Pairing of 21 active electrons in shells of a spherical metal cluster: quasi-spin bounds

The model keeps seven levels (1s, 1p, 1d, 2s, 1f, 2p, 1g) at ε = 0, 1, 2.3, 2.9, 3.9, 5, 5.7 (in model units), with room for 1, 3, 5, 1, 7, 3, 9 time-reversed pairs. Of the 21 electrons, one in 1g stays unpaired (seniority 1), and its fixed energy 5.7 is left out. With p_j pairs in level j, and S₊ = Σ S_j₊ creating a pair in any state,
H = 2 p₂ + 4.6 p₃ + 5.8 p₄ + 7.8 p₅ + 10 p₆ + 11.4 p₇ − G S₊S₋, G = 0.3.
Bound the lowest energy E in this sector.

Bounds are rounded outwards (lower ones down, upper ones up), and the terms that go into them to the safe side. Gaps come from the printed numbers, unless stated otherwise.

Blocking leaves Ω = 1, 3, 5, 1, 7, 3, 8 places for 10 pairs. The levels are quasi-spins 1/2, 3/2, 5/2, 1/2, 7/2, 3/2, 4, with S_j₊S_j₋ = p_j(Ω_j − p_j + 1). The Fermi sea p = (1, 3, 5, 1, 0, 0, 0) gives E ≤ 34.8 − 0.3·(1·1 + 3·1 + 5·1 + 1·1) = 31.8. The total quasi-spin is ≤ 14, so its Casimir gives S₊S₋ ≤ 10·19 = 190 and E ≥ 34.8 − 0.3·190 = −22.2. The state φ that attains 190 fills each level to 5/14, and has energy (5/14)·210.6 − 57 ≤ 18.22.

Cauchy–Schwarz. With weights w = 0.07, 0.13, 0.19, 0.07, 0.24, 0.11, 0.19 of sum 1, S₊S₋ ≤ Σ S_j₊S_j₋/w_j, so H ≥ Σ f_j(p_j) with convex f_j:
f₁ = −(0.3/0.07) p(2 − p), increments −4.29
f₂ = 2 p − (0.3/0.13) p(4 − p), increments −4.92, −0.31, 4.31
f₃ = 4.6 p − (0.3/0.19) p(6 − p), increments −3.29, −0.14, 3.02, 6.18, 9.34
f₄ = 5.8 p − (0.3/0.07) p(2 − p), increments 1.51
f₅ = 7.8 p − (0.3/0.24) p(8 − p), increments −0.95, 1.55, 4.05, 6.55, 9.05, 11.55, 14.05
f₆ = 10 p − (0.3/0.11) p(4 − p), increments 1.82, 7.27, 12.73
f₇ = 11.4 p − (0.3/0.19) p(9 − p), increments −1.23, 1.93, 5.08, 8.24, 11.40, 14.56, 17.72, 20.87
The 10 smallest increments end at 1.82 (next: 1.93) and give p = (1, 2, 2, 1, 2, 1, 1), so E ≥ −4.286 − 5.231 − 3.432 + 1.514 + 0.6 + 1.818 − 1.232 ≥ −10.25.

Pair vibrations (RPA). Close the lowest four levels, with ten pairs and energy 34.8. Let b = S_j₋/√Ω_j above and S_j₊/√Ω_j below. Then b†b is at most the number of excitations and [b, b†] ≤ 1, so Bogoliubov's sum of squares for true bosons, if stable, still bounds H from below. Give the bosons the coupling 0.078, and bound the other 0.222 of G by the Casimir. The modes solve
1/z + 3/(z − 2) + 5/(z − 4.6) + 1/(z − 5.8) + 7/(7.8 − z) + 3/(10 − z) + 8/(11.4 − z) = 1/0.078.
At z = 6.311 the left side is at most 0.1585 + 0.6959 + 2.9223 + 1.9570 + 4.7012 + 0.8133 + 1.5721 < 1/0.078, so this chemical potential is stable, and the roots below that are ≤ 0.073, 2.245, 5.175 and 6.311. Their shifts from the closed levels give the zero-point energy, so E ≥ 34.8 − (0.073 − 0) − (2.245 − 2) − (5.175 − 4.6) − (6.311 − 5.8) − 0.222·190 ≥ −8.79.

Two-level pieces. Write H as a sum of six pieces, each with one step of the spectrum and a share of G, so that E is at least the sum of their minima. With q pairs above level k, a piece is tridiagonal in q, for two quasi-spins that Perron–Frobenius makes maximal.
k | piece | quasi-spins | q | lowest ≥
1 | 2 q − 0.003 S₊S₋ | 1/2, 27/2 | 9 to 10 | 17.483
2 | 2.6 q − 0.063 S₊S₋ | 2, 12 | 6 to 10 | 7.147
3 | 1.2 q − 0.048 S₊S₋ | 9/2, 19/2 | 1 to 10 | −2.649
4 | 2 q − 0.081 S₊S₋ | 5, 9 | 0 to 10 | −5.392
5 | 2.2 q − 0.072 S₊S₋ | 17/2, 11/2 | 0 to 10 | −8.399
6 | 1.4 q − 0.033 S₊S₋ | 10, 4 | 0 to 8 | −4.350
Piece 1 has diagonal (17.484, 19.46) and off-diagonal −0.003·(√180). Shifted by −17.483, its pivots are 0.00100, 0.36 > 0.
Piece 2 has diagonal (8.166, 9.884, 11.854, 14.076, 16.55) and off-diagonal −0.063·(√504, √816, √864, √600). Shifted by −7.147, its pivots are 1.02, 0.774, 0.522, 0.362, 2.8 > 0.
Summing all six, E ≥ 3.84.

Barta. No off-diagonal element of H is positive, so E is at least the least local energy Hψ/ψ of any ψ > 0. With the amplitude Π x_j^p_j on each placement of the 10 pairs, Hψ/ψ = Σ 2ε_j p_j − G[10 + (Σ p_j/x_j)(Σ (Ω_j − p_j) x_j)]. For x = 1, 0.896, 0.686, 0.596, 0.428, 0.356, 0.316, the five lowest of the 1,702 fillings p and the highest are
(1, 3, 0, 0, 6, 0, 0): 52.8 − 0.3·(10 + 18.367·8.05) ≥ 5.44
(0, 0, 0, 0, 7, 0, 3): 88.8 − 0.3·(10 + 25.849·10.362) ≥ 5.44
(1, 0, 0, 0, 7, 2, 0): 74.6 − 0.3·(10 + 22.9732·9.598) ≥ 5.45
(0, 0, 0, 0, 7, 3, 0): 84.6 − 0.3·(10 + 24.783·10.242) ≥ 5.45
(0, 0, 0, 0, 7, 1, 2): 87.4 − 0.3·(10 + 25.494·10.322) ≥ 5.45
(0, 0, 5, 1, 0, 0, 4): 74.4 − 0.3·(10 + 21.625·9.016) ≥ 12.90
So E ≥ 5.44.

The projected BCS state (S₁₊ + 0.79 S₂₊ + 0.57 S₃₊ + 0.48 S₄₊ + 0.37 S₅₊ + 0.28 S₆₊ + 0.25 S₇₊)¹⁰|blocked⟩/10! has a squared norm of about 1.11, the t¹⁰ coefficient of (1 + t) (1 + 0.6241 t)³ (1 + 0.3249 t)⁵ (1 + 0.2304 t) (1 + 0.1369 t)⁷ (1 + 0.0784 t)³ (1 + 0.0625 t)⁸. It has ⟨p⟩ ≈ 0.781, 2.06, 2.63, 0.436, 2.17, 0.603, 1.33 and, from unrounded values, Σ 2ε_j⟨p_j⟩ ≤ 56.7972 and ⟨S₊S₋⟩ ≥ 160.2288, so E ≤ 56.7972 − 0.3·160.2288 ≤ 8.729. Barta's least and greatest local energies Hψ/ψ for a converged ψ > 0 (1,702 components, 50 ms) give 8.711 ≤ E ≤ 8.712, with ⟨p⟩ ≈ 0.783, 2.07, 2.62, 0.438, 2.17, 0.622, 1.30. That upper bound is a gain of 23.088 on the sea, of which this projected state misses 0.074%.

The column G = 0.3 gives the gap from each lower bound above to 8.712, as a share of that gain. The other two use their own gains, and retuned, unrounded bounds.
method | G = 0.075 | G = 0.3 | G = 1.2 | time
Casimir | 3682% | 134% | 21% | <1 ms
Cauchy–Schwarz | 896% | 82% | 38% | 80 ms
bosons | 34% | 76% | 14% | 0.2 s
two-level pieces | 379% | 21% | 0.96% | 0.2 s
Barta | 419% | 14% | 0.57% | 70 ms